Symmetry sectors of hard-core bosons on the complete graph of five sites

The bonds ⟨ij⟩ are 1–2, 1–3, 1–4, 1–5, 2–3, 2–4, 2–5, 3–4, 3–5, 4–5. N bosons, at most one to a site, have H = Σ [V nᵢnⱼ + t(bᵢ†bⱼ + bⱼ†bᵢ)]. Enclose the lowest eigenvalue E₀, and find its symmetry, for
  (a) N = 3; t = 3; V = 8
  (b) N = 3; t = 1; V = 1
  (c) N = 3; t = 1; V = 6

(a) Split the 10 states by their signs under the site swap (1 2)(3 4) and the site swap (1 3)(2 4). In a sector, the amplitudes of a few configurations fix the rest, and each row below gives Hψ at one of them.

Sector (+ +), on 11100, 11001, 10101, 10011: [[33, 3, 3, 3], [6, 24, 6, 6], [6, 6, 24, 6], [6, 6, 6, 24]]. Its characteristic polynomial is x⁴ − 105x³ + 3942x² − 63180x + 367416 = (x − 42)(x − 27)(x − 18)². The lowest root is 18.

Sector (+ −), on 11100, 11001: [[21, 3], [6, 24]]. Its polynomial is x² − 45x + 486 = (x − 27)(x − 18). The lowest root is 18.

Sector (− +), on 11100, 10101: [[21, 3], [6, 24]]. Its polynomial is that of (+ −).

Sector (− −), on 11100, 10011: [[21, −3], [−6, 24]]. Its polynomial is that of (+ −).

So E₀ = 18, in sectors (+ +), (+ −), (− +) and (− −).

(b) Split the 10 states by their signs under the site swap (1 2)(3 4) and the site swap (1 3)(2 4).

Sector (+ +), on 11100, 11001, 10101, 10011: [[6, 1, 1, 1], [2, 3, 2, 2], [2, 2, 3, 2], [2, 2, 2, 3]]. Its polynomial is x⁴ − 15x³ + 63x² − 85x + 36 = (x − 9)(x − 4)(x − 1)². The lowest root is 1.

Sector (+ −), on 11100, 11001: [[2, 1], [2, 3]]. Its polynomial is x² − 5x + 4 = (x − 4)(x − 1). The lowest root is 1.

Sector (− +), on 11100, 10101: [[2, 1], [2, 3]]. Its polynomial is that of (+ −).

Sector (− −), on 11100, 10011: [[2, −1], [−2, 3]]. Its polynomial is that of (+ −).

So E₀ = 1, in sectors (+ +), (+ −), (− +) and (− −).

(c) Split the 10 states by their signs under the site swap (1 2)(3 4) and the site swap (1 3)(2 4).

Sector (+ +), on 11100, 11001, 10101, 10011: [[21, 1, 1, 1], [2, 18, 2, 2], [2, 2, 18, 2], [2, 2, 2, 18]]. Its polynomial is x⁴ − 75x³ + 2088x² − 25600x + 116736 = (x − 24)(x − 19)(x − 16)². The lowest root is 16.

Sector (+ −), on 11100, 11001: [[17, 1], [2, 18]]. Its polynomial is x² − 35x + 304 = (x − 19)(x − 16). The lowest root is 16.

Sector (− +), on 11100, 10101: [[17, 1], [2, 18]]. Its polynomial is that of (+ −).

Sector (− −), on 11100, 10011: [[17, −1], [−2, 18]]. Its polynomial is that of (+ −).

So E₀ = 16, in sectors (+ +), (+ −), (− +) and (− −).